Boundary terms in a cluster bound for the spinless t–V model on the plaquette ladder at n = 1/2

Spinless fermions move on an infinite one-dimensional lattice with sites A, B, C and D in each cell. Each cell's bonds, with the far end's cell offset in brackets, are of three types:
  α (in plaquettes): A–B, C–D, with t = 1, V = 1
  β (in plaquettes): A–C, B–D, with t = 1, V = 1
  γ (between plaquettes): B–A(1), D–C(1), with t = 0.3, V = 0.3
Each site has three bonds.

  H = Σ_bonds [−t T_ij + V q_i q_j],

with T_ij = c†_i c_j + h.c. and q_i = n_i − ½. There are n = 1/2 fermions per site, or 2 per cell, and e is the ground-state energy per site.

Take the cluster A0 B0 C0 D0 A1 B1 C1, with sites numbered 1 to 7 in that order. Sites are named by position, so B1 is site B of cell 1. Which equalities between the means of equivalent operators raise its lower bound on e most, starting from equal weights?

Bounds are rounded outwards (lower ones down, upper ones up). Gaps and percentages come from the printed numbers.

Averaging a ground state over the lattice's symmetries keeps its energy and gives equivalent terms equal means. All sites are equivalent. So if a cluster operator h has the same total coefficient, for each type of term, as one cell of H, then 4e = ⟨h⟩, which is at least the lowest level λ of h over all sectors of particle number. Particle–hole symmetry makes a chemical potential unnecessary. A cluster's means refer to the lowest state of h, or to a mixture if there are several. The cluster has the bonds α 12 34 56, β 13 24 57, γ 25 47. Equal weights give
  h = −(2/3)(T_12 + T_13 + T_24 + T_34 + T_56 + T_57) − 0.3(T_25 + T_47) + (2/3)(q_1 q_2 + q_1 q_3 + q_2 q_4 + q_3 q_4 + q_5 q_6 + q_5 q_7) + 0.3(q_2 q_5 + q_4 q_7),
and e ≥ −0.7418. The largest sector has 35 states. Some of the means that should agree are (uncertified)
  T_12 0.640, T_34 0.570, T_56 0.753;
  q_1 q_2 −0.170, q_3 q_4 −0.154, q_5 q_6 −0.172;
  T_13 0.422, T_24 0.288, T_57 0.581;
  q_1 q_3 −0.123, q_2 q_4 −0.105, q_5 q_7 −0.123;
  T_25 0.158, T_47 0.451;
  q_2 q_5 −0.044, q_4 q_7 −0.125.

Upper bounds come from trial states. Uncorrelated sites, filled at random, have energy 0. A Hartree–Fock state (densities that differ by up to 0.61 on equivalent sites) gives e ≤ −0.6685. A matrix-product state of bond dimension 16 gives e ≤ −0.6702. A gap is the distance from a lower bound to −0.6702, relative to the energy 0.6702 gained over the uncorrelated sites.

If operators F and G are equivalent in the lattice, a multiple of F − G may be added to h, and the best one forces ⟨F⟩ = ⟨G⟩. For the five types of operator whose means disagree most, among simple ones on up to three orbitals, imposing just the most violated relation gives
  T_57 − T_24, with mean 0.293: e ≥ −0.7391;
  T_47 − T_25, with mean 0.293: e ≥ −0.7357;
  T_35 − T_17, with mean 0.216: e ≥ −0.7382;
  T_56 − T_34, with mean 0.183: e ≥ −0.7407;
  q_4 T_23 − q_5 T_67, with mean 0.175: e ≥ −0.7197.
Each step below makes such trials and keeps the best, reoptimizing all coefficients. An arrow is a translation, and ~ another symmetry.
step | F | G | their sites | ⟨F⟩, ⟨G⟩ before | both after | lower bound | its rise as a share of the starting gap
1 | q_4 T_23 | q_5 T_67 | D0 B0 C0 ~ A1 B1 C1 | −0.004, −0.179 | −0.108 | −0.7197 | 31%
2 | q_7 T_14 | q_5 T_23 | C1 A0 D0 ~ A1 B0 C0 | 0.162, 0.052 | 0.093 | −0.7088 | 15%
3 | q_3 T_14 | q_4 T_23 | C0 A0 D0 ~ D0 B0 C0 | 0.022, −0.102 | −0.090 | −0.7042 | 6.4%
4 | q_2 T_14 | q_3 T_14 | B0 A0 D0 ~ C0 A0 D0 | 0.013, −0.090 | −0.065 | −0.7012 | 4.2%
5 | T_47 | T_25 | D0 C1 ~ B0 A1 | 0.503, 0.279 | 0.397 | −0.6963 | 6.8%
6 | T_46 | T_17 | D0 B1 ~ A0 C1 | 0.041, −0.436 | −0.358 | −0.6940 | 3.2%
7 | T_35 | T_17 | C0 A1 ~ A0 C1 | −0.250, −0.358 | −0.302 | −0.6925 | 2.1%
8 | q_7 T_45 | q_5 T_27 | C1 D0 A1 ~ A1 B0 C1 | −0.055, −0.083 | −0.067 | −0.6917 | 1.1%
9 | q_2 q_7 | q_4 q_5 | B0 C1 ~ D0 A1 | 0.091, 0.060 | 0.065 | −0.6906 | 1.5%
10 | q_7 T_26 | q_4 T_15 | C1 B0 B1 ~ D0 A0 A1 | 0.015, −0.015 | −0.008 | −0.6897 | 1.3%
11 | q_6 T_27 | q_3 T_27 | B1 B0 C1 ~ C0 B0 C1 | −0.008, −0.027 | −0.021 | −0.6893 | 0.6%
12 | q_2 q_4 | q_1 q_3 | B0 D0 ~ A0 C0 | −0.118, −0.135 | −0.120 | −0.6883 | 1.4%
13 | q_6 q_7 | q_1 q_4 | B1 C1 ~ A0 D0 | 0.083, 0.050 | 0.061 | −0.6877 | 0.8%
14 | q_5 T_37 | q_7 T_15 | A1 C0 C1 ~ C1 A0 A1 | 0.089, 0.072 | 0.082 | −0.6874 | 0.4%
15 | q_6 T_23 | q_3 T_67 | B1 B0 C0 ~ C0 B1 C1 | −0.067, −0.079 | −0.077 | −0.6872 | 0.3%

At step 3 the largest mismatch, 0.481 between T_57 and T_13, would have gained 0.0020, against 0.0046 for the one kept. Steps 1, 2, 3, 4, 6, 7, 8, 9, 10, 11, 13, 14 and 15 bring in operators that h did not contain. Rounded to three decimals, the final certificate adds to h
  1.371(q_4 T_23 − q_5 T_67) + 0.26(q_7 T_14 − q_5 T_23) + 1.011(q_3 T_14 − q_4 T_23) + 0.65(q_2 T_14 − q_3 T_14) + 0.173(T_47 − T_25) + 0.026(T_46 − T_17) + 0.095(T_35 − T_17) + 0.332(q_7 T_45 − q_5 T_27) + 0.254(q_2 q_7 − q_4 q_5) + 0.18(q_7 T_26 − q_4 T_15) + 0.162(q_6 T_27 − q_3 T_27) + 0.585(q_2 q_4 − q_1 q_3) + 0.256(q_6 q_7 − q_1 q_4) + 0.142(q_5 T_37 − q_7 T_15) + 0.122(q_6 T_23 − q_3 T_67).
With 0, 1, 2, … fermions the lowest levels are about 1.15, −1.37, −2.748, −2.749, −2.749, −2.748, −1.37, 1.15. The proved minimum gives e ≥ −2.7486/4 ≥ −0.6872.

Optimizing the weights of H's terms imposes 10 relations and gives −0.6955. Whole families add to that:
family | more relations | lower bound | share of that gap closed
+ q_k T_ij | 28 | −0.6867 | 35%
+ T_ij | 2 | −0.6878 | 30%
+ q_i q_j | 7 | −0.6901 | 21%
+ the families on up to two orbitals together | 9 | −0.6867 | 35%
+ the families on up to three orbitals together | 37 | −0.6867 | 35%
The single families' largest mismatches at the optimized weights are q_7 T_14 0.155 against q_4 T_67 0.049; T_46 −0.112 against T_17 −0.428; q_4 q_6 −0.077 against q_1 q_7 −0.122.
The last row took 0.2 s from a warm start, and the 15 chosen relations reach 99.1% of its gain over their starting point.

The gap 0.0165 of the best bound splits among the terms of H by the difference of their uncertified means:
term | coefficient per site | mean in the bound | in the best trial state | part of the gap
T_ij on α bonds | −0.5 | 0.48318 | 0.51486 | −0.0158
q_i q_j on α bonds | 0.5 | −0.13556 | −0.15599 | −0.0102
T_ij on β bonds | −0.5 | 0.48319 | 0.43868 | 0.0223
q_i q_j on β bonds | 0.5 | −0.13560 | −0.14133 | −0.0029
T_ij on γ bonds | −0.15 | 0.35303 | 0.20023 | 0.0229
q_i q_j on γ bonds | 0.15 | −0.09929 | −0.09842 | 0.0001
These approximate parts add up to 0.0164.

Result: −0.6867 ≤ e ≤ −0.6702, a gap of 2.5%. The lower bound comes from adding the family q_k T_ij, by a separate certificate that is not shown.